A one-dimensional cluster A₃B₂ with contact forces

The real line holds three bosons A of mass 2 and two bosons B of mass 3. H = Σpᵢ²/2mᵢ + Σgᵢⱼδ(xᵢ − xⱼ) over ten pairs (ħ = 1), where g(AA) = −1, g(AB) = −1 and g(BB) = 1. Is A₃B₂ stable, and where is the bottom E of its spectrum?

Decimal bounds, including those on the margin of stability, are rounded outwards (lower ones down, upper ones up). Percentages come from the printed bounds.

A pair of reduced mass μ has the cusp exp(−κ|x|), with κ = −μg: κ(AA) = 1 × 1 = 1, κ(AB) = 1 × 6/5 = 6/5 and κ(BB) = −1 × 3/2 = −3/2. So A₂ is bound at −½ × 1 × 1 = −1/2 and AB is bound at −½ × 6/5 × 1 = −3/5.

Hall–Post: the internal kinetic energy is the sum of the pairs' relative ones with weights (mᵢ + mⱼ)/12, and each weight divides that pair's energy. Dropping the BB repulsion leaves E ≥ −3 × (1/2)/(1/3) − 6 × (3/5)/(5/12) = −657/50 = −13.1400.

Barta: E is at least the least Hψ/ψ of any positive ψ. The product ψ of the ten cusps cancels every δ, and decays in each gap at the rate a = Σκ of the pairs spanning it. With vᵢ = −∂ᵢ ln ψ/mᵢ, the six orderings up to reflection have
ordering | a | v | Hψ/ψ = −Σ½mv² | probability
AAABB | 22/5, 34/5, 36/5, 21/10 | −11/5, −6/5, −1/5, 17/10, 7/10 | −121/25 − 36/25 − 1/25 − 867/200 − 147/200 = −1139/100 | 0.0975
AABAB | 22/5, 34/5, 41/10, 21/10 | −11/5, −6/5, 9/10, 1, 7/10 | −121/25 − 36/25 − 243/200 − 1 − 147/200 = −923/100 | 0.1713
AABBA | 22/5, 34/5, 41/10, 22/5 | −11/5, −6/5, 9/10, −1/10, 11/5 | −121/25 − 36/25 − 243/200 − 3/200 − 121/25 = −247/20 | 0.0817
ABAAB | 22/5, 41/10, 41/10, 21/10 | −11/5, 1/10, 0, 1, 7/10 | −121/25 − 3/200 − 1 − 147/200 = −659/100 | 0.2841
ABABA | 22/5, 41/10, 41/10, 22/5 | −11/5, 1/10, 0, −1/10, 11/5 | −121/25 − 3/200 − 3/200 − 121/25 = −971/100 | 0.0678
BAAAB | 21/10, 41/10, 41/10, 21/10 | −7/10, −1, 0, 1, 7/10 | −147/200 − 1 − 1 − 147/200 = −347/100 | 0.2976
The least value, in AABBA, proves E ≥ −247/20 = −12.3500. The probabilities go as 1/Πa, halved for ABABA and BAAAB with no separate mirror image, and averaging with their unrounded values gives E ≤ −7.2641.

The v need not be a gradient. Squaring ∂ᵢ + mᵢvᵢ proves E ≥ −max Σ½mv² whenever the separation speeds of two neighbours, before and after their exchange, add up to at least −2g: 2 for AA, 2 for AB and −2 for BB. The optimum rounds to this, with v reversed and negated in mirror images.
ordering | v | Σ½mv²
AAABB | −1.96, −0.96, 0.04, 1.47, 0.47 | 8.3375
AABAB | −2.07, −1.07, 0.39, 0.96, 1.07 | 8.2969
AABBA | −1.86, −0.86, 0.84, −0.16, 1.73 | 8.2889
ABAAB | −2.1, −0.55, −0.01, 0.99, 1.28 | 8.30155
ABABA | −2.01, −0.3, 0, 0.3, 2.01 | 8.3502
BAAAB | −1.45, −1, 0, 1, 1.45 | 8.3075
In ABAAB, for instance, AB has 1.55 + 0.45 = 2 with BAAAB, BA has 0.54 + 1.46 = 2 with AABAB, AA has 2 × 1 = 2 and AB has 0.29 + 1.71 = 2 with ABABA. Hence E ≥ −8.3502.

For an upper bound, let the rate in a gap depend freely on the two groups that it separates: a = 4.1 for A–A₂B₂, 3.2 for B–A₃B, 6.4 for A₂–AB₂, 5 for AB–A₂B and 6.9 for B₂–A₃.
ordering | probability, rounded to sum to 1 | v | Σ½mv² | contacts Σga
AAABB | 0.1420 | −2.05, −1.15, −0.25, 37/30, 16/15 | 9.576 | −4.1 − 6.4 − 6.9 + 3.2 = −14.2
AABAB | 0.1959 | −2.05, −1.15, 7/15, 0.9, 16/15 | 8.368 | −4.1 − 6.4 − 5 − 3.2 = −18.7
AABBA | 0.1529 | −2.05, −1.15, 7/15, 0.3, 2.05 | 10.19 | −4.1 − 6.4 + 5 − 4.1 = −9.6
ABAAB | 0.2507 | −2.05, −0.3, 0, 0.9, 16/15 | 6.854 | −4.1 − 5 − 5 − 3.2 = −17.3
ABABA | 0.0979 | −2.05, −0.3, 0, 0.3, 2.05 | 8.675 | −4.1 − 5 − 5 − 4.1 = −18.2
BAAAB | 0.1606 | −16/15, −0.9, 0, 0.9, 16/15 | 5.033 | −3.2 − 5 − 5 − 3.2 = −16.4
The unrounded entries give E ≤ −7.9676, and sums of 3, 8 and 24 such functions, with identical particles told apart and then symmetrized, give −8.0528, −8.0823 and −8.0946 (8.2 s).

Against E ≤ −8.0946, relative gaps are 62% for Hall–Post, 53% for Barta and 2.7% for the unrounded v, whose bound is −8.3104 (20 ms). Dropping the BB repulsion lowers that to −9.538. Uncertified, the optimum's multipliers (and the trial state) give probability 0.219 (0.245) to ABAAB, 0.203 (0.208) to AABAB and 0.180 (0.157) to AAABB, the trial state's three likeliest orderings, while ⟨δ⟩ is 1.97 (1.95) for AA, 1.92 (1.90) for AB and 0.81 (1.08) for BB.

The same bound on the fragments gives thresholds of at least −5.4985 for B + A₃B, at least −3.6494 for A + A₂B₂, at least −2.8663 for AB + A₂B, −2 for B₂ + A₃ and at least −1.6459 for A₂ + AB₂. So A₃B₂ is stable, by at least 2.5961, or about 32% of |E|.